Bounds from concavity in the t–J–V model on a chain with triangles, four-rings and four sites per cell at n = 7/8

Spin-½ electrons move on an infinite one-dimensional lattice with sites A, B, C and D in each cell, and the operators c are projected so that no site is doubly occupied. Each cell's bonds, with the far end's cell offset in brackets, are of five types:
  α: A–B
  β: A–C, A–C(1)
  γ: B–D, B–D(1)
  δ: C–D
  ζ: B–B(1)
Coordination numbers are 3 for A, C and D, and 5 for B.

  H = Σ_bonds [−t T_ij + V n_i n_j + J(S_i·S_j − (1/4) n_i n_j)],

with T_ij = Σ_σ (c†_iσ c_jσ + h.c.), n_i = n_i↑ + n_i↓ and S_i the spin at i. Here t = 1, V = 2 and J = 1. There are n = 7/8 electrons per site, or 7/2 per cell, and e is the ground-state energy per site. What do energy bounds at other values of J prove about w = ⟨∂H/∂J⟩ per site, in any ground state at J = 1?

Bounds on e and w are rounded outwards (lower ones down, upper ones up). Gaps come from the printed numbers.

Here w = 0.25⟨S_i·S_j on α bonds⟩ − 0.0625⟨n_i n_j on α bonds⟩ + 0.5⟨S_i·S_j on β bonds⟩ − 0.125⟨n_i n_j on β bonds⟩ + 0.5⟨S_i·S_j on γ bonds⟩ − 0.125⟨n_i n_j on γ bonds⟩ + 0.25⟨S_i·S_j on δ bonds⟩ − 0.0625⟨n_i n_j on δ bonds⟩ + 0.25⟨S_i·S_j on ζ bonds⟩ − 0.0625⟨n_i n_j on ζ bonds⟩, averaged over equivalent terms. The ground state at J = 1 is a trial state at any other J, so e(J) ≤ e(1) + (J − 1)w. A lower bound at a larger J therefore limits w from below, and one at a smaller J from above.

Lower bounds come from Anderson's argument. In a symmetry-averaged state equivalent terms have equal means, so one cell of H − μ Σ n_i has the same mean as any cluster operator h with the same total coefficient for each type of term. That mean is at least the lowest level of h over all particle numbers. The coefficients are optimized on the sites A0 B0 B1 C1 D1, and then on A0 B0 A1 B1 C1 D1 A2 B2 C2 D2, there with T_ij and S_i·S_j allowed on further pairs, in 5 s a point. Sites are named by position, so B1 is site B of cell 1. Upper bounds are from matrix-product states of bond dimension up to 56. The gap between the two is given relative to the energy that the upper bound gains over uncorrelated sites, filled at random.

At J = 1, with sites numbered from 1 as listed, the coefficients on five sites, at μ = 11.17, round to
  h = −T_12 − 2 T_14 − 1.14 T_25 − 0.86 T_35 − T_45 − T_23 + S_1·S_2 + 2 S_1·S_4 + 0.99 S_2·S_5 + 1.01 S_3·S_5 + S_4·S_5 + S_2·S_3 + 1.75 n_1 n_2 + 3.5 n_1 n_4 + 1.32 n_2 n_5 + 2.18 n_3 n_5 + 1.75 n_4 n_5 + 1.75 n_2 n_3 − 11.17 n_1 − 6.02 n_2 − 5.15 n_3 − 11.17 n_4 − 11.17 n_5.
With 0, 1, 2, … electrons the lowest levels are about 0.00, −13.57, −24.64, −30.57, −35.029, −35.025. The proved minimum gives e ≥ [−35.0290 + 11.17 × 3.5]/4 ≥ 1.016.

At J = 2, the coefficients on five sites, at μ = 9.59, round to
  h = −T_12 − 2 T_14 − 1.32 T_25 − 0.68 T_35 − T_45 − T_23 + 2 S_1·S_2 + 4 S_1·S_4 + 2.04 S_2·S_5 + 1.96 S_3·S_5 + 2 S_4·S_5 + 2 S_2·S_3 + 1.5 n_1 n_2 + 3 n_1 n_4 + 1.18 n_2 n_5 + 1.82 n_3 n_5 + 1.5 n_4 n_5 + 1.5 n_2 n_3 − 9.59 n_1 − 5.12 n_2 − 4.47 n_3 − 9.59 n_4 − 9.59 n_5.
The levels are about 0.00, −12.02, −22.10, −28.19, −33.086, −33.085. The proved minimum gives e ≥ [−33.0862 + 9.59 × 3.5]/4 ≥ 0.119.

The table's other lower bounds, including all those on 10 sites, come from separate certificates that are not shown. Unless stated otherwise, what follows uses the better lower bound in each row.
J | lower bound, 5 sites | lower bound, 10 sites | upper bound | uncorrelated sites | gap
0 | 1.902 | 2.024 | – | – | –
0.25 | 1.686 | 1.854 | – | – | –
0.5 | 1.463 | 1.674 | 1.711 | 2.512 | 4.6%
0.75 | 1.240 | 1.493 | – | – | –
1 | 1.016 | 1.311 | 1.352 | 2.345 | 4.1%
1.5 | 0.568 | 0.946 | – | – | –
2 | 0.119 | 0.579 | 0.630 | 2.010 | 3.7%
3 | −0.780 | −0.158 | – | – | –
4 | −1.680 | −0.903 | – | – | –

The chords from J = 1 are:
  to 0: w ≤ (1.352 − 2.024) ≤ −0.672
  to 0.25: w ≤ (1.352 − 1.854)/0.75 ≤ −0.669
  to 0.5: w ≤ (1.352 − 1.674)/0.5 ≤ −0.644
  to 0.75: w ≤ (1.352 − 1.493)/0.25 ≤ −0.564
  to 1.5: w ≥ (0.946 − 1.352)/0.5 ≥ −0.812
  to 2: w ≥ (0.579 − 1.352) ≥ −0.773
  to 3: w ≥ (−0.158 − 1.352)/2 ≥ −0.755
  to 4: w ≥ (−0.903 − 1.352)/3 ≥ −0.752
So −0.752 ≤ w ≤ −0.672, from J = 4 and 0. The trial state has −0.720 (uncertified). With five sites the range is −1.011 to −0.550. The short chord to 1.5 is not the best, and over so small a step the gap 0.041 amounts to 0.082 in w.

At J = 0.5 the best chords go to 4 and 0: w ≥ (−0.903 − 1.711)/3.5 ≥ −0.747 and w ≤ (1.711 − 2.024)/0.5 ≤ −0.626, against −0.715 in the trial state.
At J = 2 the best chords go to 4 and 0.25: w ≥ (−0.903 − 0.630)/2 ≥ −0.767 and w ≤ (0.630 − 1.854)/1.75 ≤ −0.699, against −0.724 in the trial state.
These two ranges overlap, so they do not prove that w changes at all. Concavity also fills in the table: e(1.25) is at least the average of 1.311 and 0.946, so at least 1.128, and at most 1.352 + 0.25 × (−0.672) ≤ 1.184.